Enclosing the natural occupation numbers of trans-1,2-dichloroethylene

trans-1,2-Dichloroethylene, C₂H₂Cl₂, has the SMILES Cl/C=C/Cl, whose order numbers its heavy atoms. It is held planar, with these (y, z) in Å and their images under (y, z) → (−y, −z): Cl1 (−0.12, 2.13), C2 (0.43, 0.51), H on C2 (1.50, 0.39). Ĥ is the Coulomb Hamiltonian of 8 electrons (40 more are frozen) in 9 orbitals: 2bg² 9bu² 10ag² 3au² of Hartree–Fock (RHF) in cc-pVDZ, and the span of their 5 most occupied MP2 natural virtuals. Its rounded integrals define a finite-basis problem, not the continuum one. Energies are in mEh, with totals counted from E(RHF) = −995.879 Eh. The Fock levels are 2bg −497, 9bu −470, 10ag −464, 3au −362, 3bg 210, 11ag 919, 10bu 925, 4au 967 and 4bg 968. Percentages are uncertified weights of vectors in excitations i → a of the RHF determinant (only the largest are listed).

ψ is the lowest of 1368 ¹Ag states (in C₂h), and n₁ ≥ … ≥ n₉ are the eigenvalues of its spin-summed one-electron density matrix. Given sharp floors L under its energy and β under the next level, bound them from the energies E and occupations of trial states φ: configuration interaction with at most a given number of unpaired electrons, the seniority. Bounds are rounded outwards. Widths are taken from the printed bounds; other table entries, intermediate steps and diagnostics use unrounded values.

As an exception, sums of occupations come from their rounded bounds. The margin (±) from Weyl's inequality is rounded up.

The second ¹Ag level (95% 2bg → 3bg), rounded down, is β = 445. A verified Cholesky factorization of Ĥ − β plus a rank-one term proves that only ψ lies below it (this step needs the whole matrix, and is not timed below). A converged Temple bound gives L ≈ −46.9701. By Eckart, the angle between φ and ψ has sin²θ ≤ (E − L)/(β − L). Half of any orbital's occupation is a probability, sin²α, and no measurement separates two states by more than their angle, so α moves by at most θ. By min–max this holds for each n_k.

Seniority 4 lies 0.075780 above L, so θ ≤ arcsin √(0.075780/491.970) ≈ 0.01242. Its n₅ = 0.0326 has α = 0.1279, so ψ's lies between 2 sin²(0.1279 − θ) and 2 sin²(0.1279 + θ), in [0.026, 0.040]. Its n₄ = 1.9642 has α = 1.4366, so ψ's lies between 2 sin²(1.4366 − θ) and 2 sin²(1.4366 + θ), in [1.957, 1.971]. Weyl's inequality with the trace distance gives only n₅ = 0.0326 ± 0.0249. The last column divides by the uncertified true n₅ = 0.0326.
φ | dimension | ms to find φ | E − L | θ ≤ | true θ (uncertified) | n₄ of φ | of ψ | n₅ of φ | of ψ | width/n₅
RHF | 1 | <0.1 | 47.0 | 0.315 | 0.18 | 2 | [1.809, 2] | 0 | [0, 0.191] | 5.9
seniority 0 | 126 | 2 | 26.7 | 0.236 | 0.10 | 1.9669 | [1.746, 2] | 0.0330 | [0, 0.254] | 7.8
seniority 2 | 336 | 6 | 26.6 | 0.235 | 0.10 | 1.9666 | [1.745, 2] | 0.0333 | [0, 0.254] | 7.8
seniority 4 | 1056 | 190 | 0.0758 | 0.0125 | 0.0044 | 1.9642 | [1.957, 1.971] | 0.0326 | [0.026, 0.040] | 0.43
seniority 6 | 1326 | 420 | 0.0557 | 0.0107 | 0.0035 | 1.9642 | [1.958, 1.970] | 0.0326 | [0.027, 0.039] | 0.37

With seniority 6's θ ≤ 0.0107:
occupation | φ's natural orbital | in φ | α | in ψ
n₁ | 100% 2bg | 1.9932 | 1.5124 | [1.9904, 1.9955]
n₂ | 100% 10ag | 1.9902 | 1.5007 | [1.9870, 1.9930]
n₃ | 100% 9bu | 1.9896 | 1.4987 | [1.9863, 1.9925]
n₄ | 100% 3au | 1.9642 | 1.4366 | [1.958, 1.970]
n₅ | 100% 3bg | 0.0326 | 0.1280 | [0.027, 0.039]
n₆ | 100% 10bu | 0.0080 | 0.0634 | [0.0055, 0.0110]
n₇ | 100% 11ag | 0.0080 | 0.0634 | [0.0055, 0.0110]
n₈ | 100% 4au | 0.0071 | 0.0597 | [0.0048, 0.0099]
n₉ | 100% 4bg | 0.0071 | 0.0594 | [0.0047, 0.0099]

The weak occupations, from n₅ on, add up to [0.047, 0.081], while 8 less the others gives [0.049, 0.079]. Between 0.02 and 1.98, a common rule for choosing active orbitals, lie n₄ to n₅, and provably no others. Lowering L by 0.1 would widen n₅ to [0.024, 0.043], by 1 to [0.013, 0.061] and by 10 to [0, 0.143].